Replacing the long-range repulsion in a C₁₂H₁₂ non-Kekulé diradical with one square by a short-range lower bound

The molecule is C₁₂H₁₂, with the SMILES [CH2]C=C1C(=CC=C)C(C=C)=C1[CH2]. Its 12 carbons, numbered in that order, have one π orbital each, and the 12 bonds are 1–2–…–7, 8–9–10, 11–12, 3–11, 4–8 and 8–11. The Hamiltonian is H = −t Σ hᵢⱼ + U Σ nᵢ↑nᵢ↓ + Σ Vᵢⱼ(nᵢ − 1)(nⱼ − 1), where hᵢⱼ = Σσ (c†ᵢσ cⱼσ + h.c.) hops along a bond. Here t = 2.4 eV and U = 11.13 eV. The geometry is idealized as flat, with bonds of 1.4 Å, regular rings, radial bonds from the rings and 120° angles in the chains; 1–2–3–4, 8–4–5–6, 4–5–6–7 and 4–8–9–10 are trans. The last sum has each pair of atoms once. At r Å apart, Vᵢⱼ is the Mataga–Nishimoto form U/(1 + Ur/14.4) rounded to 0.01 eV, which at the shortest distances gives 5.35 eV at 1.40 Å, 4.40 eV at 1.98 Å and 3.87 eV at 2.425 Å.

E₀ is the lowest energy of this finite Pariser–Parr–Pople model with 12 π electrons. How much of the repulsion can a short-range model keep, while staying below it as an operator?

Bounds are rounded outwards (lower ones down, upper ones up), and the uniform repulsion W is rounded down. Errors come from the printed numbers.

Up to one-body terms the repulsion is ½Σᵢⱼ Vᵢⱼnᵢnⱼ, with Vᵢᵢ = U. Some of its rows are:
atom 1: 11.13, 5.35, 3.87, 2.83, 2.38, 2.40, 1.97, 2.59, 2.09, 1.93, 3.28, 3.13
atom 2: 5.35, 11.13, 5.35, 3.71, 3.08, 3.13, 2.43, 3.08, 2.37, 2.09, 3.71, 3.08
atom 3: 3.87, 5.35, 11.13, 5.35, 3.71, 3.28, 2.49, 4.40, 3.08, 2.59, 5.35, 3.71
atom 4: 2.83, 3.71, 5.35, 11.13, 5.35, 3.87, 2.88, 5.35, 3.71, 2.83, 4.40, 3.08
atom 5: 2.38, 3.08, 3.71, 5.35, 11.13, 5.35, 3.87, 3.71, 3.08, 2.38, 3.08, 2.37
atom 6: 2.40, 3.13, 3.28, 3.87, 5.35, 11.13, 5.35, 2.83, 2.38, 1.95, 2.59, 2.09

Put xᵢ = nᵢ − 1, so that Σxᵢ = 0; all eigenvalues below are on such neutral vectors. If V − W is positive semidefinite on them, dropping ½x·(V − W)x can only lower the energy. This is Onsager's argument, and it leaves the repulsion W and a one-body potential. The simpler model's ground state, tried in the full H, also gives an upper bound. A uniform on-site W can be as large as V's least eigenvalue, 4.443 eV, whose charge pattern is (0.06, −0.20, 0.46, −0.46, 0.22, −0.08, 0.01, 0.46, −0.22, 0.06, −0.44, 0.13). With W = 4.44 eV, the dropped term's mean in H's numerical ground state is spread over V's eigenvectors as follows.

eigenvalue v | ⟨x²⟩ along it | ½(v − 4.44)⟨x²⟩
4.443 | 0.5073 | 0.001
4.992 | 0.4684 | 0.129
5.029 | 0.4666 | 0.137
5.409 | 0.4489 | 0.217
5.614 | 0.4221 | 0.248
6.477 | 0.3109 | 0.317
6.863 | 0.2755 | 0.334
8.830 | 0.1077 | 0.236
9.970 | 0.1575 | 0.435
13.048 | 0.0547 | 0.235
14.694 | 0.0490 | 0.251

A small semidefinite program then chooses, for each of three ranges, a W that is positive semidefinite on neutral vectors and makes that mean nearly least, and V − W ⪰ 0 is checked exactly after rounding. The longest-ranged W is not shown. The table has each entry where some W isn't 0.

atom or pair | V | W on-site | W up to one bond
1 | 11.13 | 5.96 | 7.21
2 | 11.13 | 4.76 | 7.00
3 | 11.13 | 4.29 | 5.74
4 | 11.13 | 3.98 | 5.70
5 | 11.13 | 5.39 | 5.90
6 | 11.13 | 4.18 | 6.16
7 | 11.13 | 6.96 | 7.85
8 | 11.13 | 4.39 | 5.72
9 | 11.13 | 4.54 | 6.83
10 | 11.13 | 6.19 | 7.49
11 | 11.13 | 4.12 | 6.50
12 | 11.13 | 6.46 | 7.41
1–2 | 5.35 | 0 | 1.62
2–3 | 5.35 | 0 | 1.02
3–4 | 5.35 | 0 | 0.49
3–11 | 5.35 | 0 | 0.72
4–5 | 5.35 | 0 | 0.80
4–8 | 5.35 | 0 | 0.51
5–6 | 5.35 | 0 | 0.47
6–7 | 5.35 | 0 | 1.39
8–9 | 5.35 | 0 | 0.86
8–11 | 5.35 | 0 | 0.71
9–10 | 5.35 | 0 | 1.62
11–12 | 5.35 | 0 | 1.63

Each interacting model's energy is certified by Barta's inequality in Lieb's cone of spin-reflection-positive states, in about 4.9 s. The best determinant found, with Sᶻ = 1, gives −18.612 eV, which is 2.121 eV above the last row's upper bound. Errors are measured from that bound, as shares of this correlation energy.

W | largest eigenvalue of V − W | dropped term's mean in H's state | Σ⟨nᵢ↑nᵢ↓⟩ in the simpler model | E₀ ≥ | E₀ ≤ | lower bound's error
none (Hartree) | 14.69 | 9.798 | degenerate | −34.379 | – | 643%
uniform on-site | 10.25 | 2.540 | 1.97 | −23.662 | −20.254 | 138%
on-site | 9.44 | 1.698 | 1.84 | −22.674 | −20.435 | 92%
up to one bond | 6.38 | 0.768 | 1.73 | −21.558 | −20.670 | 39%
up to two bonds | 3.97 | 0.392 | 1.68 | −21.142 | −20.715 | 19%
all of V | 0.00 | 0.000 | 1.63 | −20.734 | −20.733 | –

Cutting V off in the fluctuations x, while keeping the one-body potential, isn't safe. Taking U alone or U and the bonds' Vᵢⱼ as W leaves least eigenvalues of −6.69 and −7.94 eV in V − W, and gives energies of about −14.285 and −20.816 eV, the first of which is above E₀.